The transverse-field Ising model on a pair of 8-rings joined by one bond, at Γ = 0.5

With Pauli matrices on 16 sites, H = C − Γ Σ Xᵢ and C = Σ J ZᵢZⱼ over 17 bonds:
J = 2 on 1–2, 1–8, 3–4, 6–7, 9–10, 9–16, 11–12, 14–15
J = 1 on 1–9
J = −1 on 2–3, 4–5, 5–6, 7–8, 10–11, 12–13, 13–14, 15–16
Bound the lowest energy E₀.

Bounds are rounded outwards (lower ones down, upper ones up), and the values g(b) are rounded down before they are summed. Errors come from the printed bounds.

C is least, −25, in 2 configurations, such as {2,3,7,8,9,12,13,14} down. So −25 − 16×0.5 = −33 ≤ E₀ ≤ −25. Give each site half of its bonds' energy, of size at most ½Σ|J|. Xᵢ anticommutes with that, so E₀ ≥ −2×√(0.5² + 1²) − 12×√(0.5² + 1.5²) − 2×√(0.5² + 2.5²) ≥ −26.309.

No off-diagonal element is positive, so E₀ ≥ min Hψ/ψ over configurations, for any ψ > 0 (Barta). Take ψ = r^(C/2) with r = 0.582. If flipping site i raises C by 2bᵢ, then Hψ/ψ = Σ g(bᵢ) with g(b) = −b/2 − 0.5×0.582ᵇ, which is at least −2.534 at b = 5, −1.599 at 3, −1.17 at 2, −0.791 at 1, −0.5 at 0, −0.36 at −1, −0.477 at −2, −1.037 at −3, −4.988 at −5. The worst configuration at 9 of the 26 values of C:
C | configurations | down spins of the worst | Hψ/ψ
−25 | 2 | {2,3,7,8,9,12,13,14} | 2g(5) + 12g(3) + 2g(2) ≥ −26.596
−23 | 2 | {1,4,5,6,9,12,13,14} | 14g(3) + 2g(2) ≥ −24.726
−21 | 24 | {2,3,7,8,9,12,14} | 2g(5) + 10g(3) + g(2) + 2g(1) + g(−2) ≥ −24.287
−9 | 2910 | {1,2,3,8,9,12,13,14} | 9g(3) + 2g(2) + 2g(−1) + 2g(−3) + g(−5) ≥ −24.513
−7 | 5214 | {4,5,6,12,13,14} | 8g(3) + 2g(2) + 4g(−1) + 2g(−5) ≥ −26.548
−3 | 6320 | {3,7,12,13,14} | 6g(3) + 2g(2) + 2g(1) + 2g(−1) + 2g(−3) + 2g(−5) ≥ −26.286
1 | 8568 | {3,7,11,15} | 4g(3) + 2g(2) + 4g(1) + 4g(−3) + 2g(−5) ≥ −26.024
9 | 2910 | {3,4,6,7,12,13,14} | 4g(3) + g(2) + 2g(−1) + g(−2) + 6g(−3) + 2g(−5) ≥ −24.961
25 | 2 | {3,4,6,7,11,12,14,15} | 2g(−2) + 12g(−3) + 2g(−5) ≥ −23.374
The other 17 values of C give at least −25.637, so Barta's bound is E₀ ≥ −26.596.

The eigenvector certifies −25.67948 ≤ E₀ ≤ −25.67947. It has mean X ≈ 0.17, and weight ≈ 0.88 on the 2 minima of C. Optimized Barta and Rayleigh bounds, with sizes counted after symmetry, and errors from that upper end relative to the 0.67947 that it gains below −25:
  log ψ ∝ C (1 parameter, 0.2 s): −26.586 (133%) and −25.029 (95.7%)
  a weight per bond (5 parameters, 0.3 s): −26.253 (84%) and −25.279 (59%)
  + ZᵢZⱼ at distance 2 (11 parameters, 1 s): −25.749 (10%) and −25.577 (15%)
  + all ZᵢZⱼ (31 parameters, 0.8 s): −25.702 (3.3%) and −25.6719 (1.1%)
  + any function of each bᵢ (32 parameters, 0.8 s): −25.700 (3.0%) and −25.6729 (0.97%)
Minimizing ⟨H⟩ subject only to ⟨O†O⟩ ≥ 0 needs no enumeration. It gives −25.829 (22%; 98 moments) with O spanned by 1 and single Paulis, −25.829 (22%; 170 moments, 0.1 s) with bond ZZ too and −25.6814 (0.28%; 870 moments, 2 s) with all bond strings.

The two simple lower bounds at other fields, each retuned:
Γ | anticommutation ≥ | r | Barta ≥ | E₀ ≤
0.25 | −25.34 | 0.5 | −25.52 | −25.16
1 | −29.85 | 0.6842 | −30.08 | −27.78
3 | −54.39 | 0.8533 | −54.46 | −51.45
10 | −162.06 | 0.9515 | −162.08 | −161.02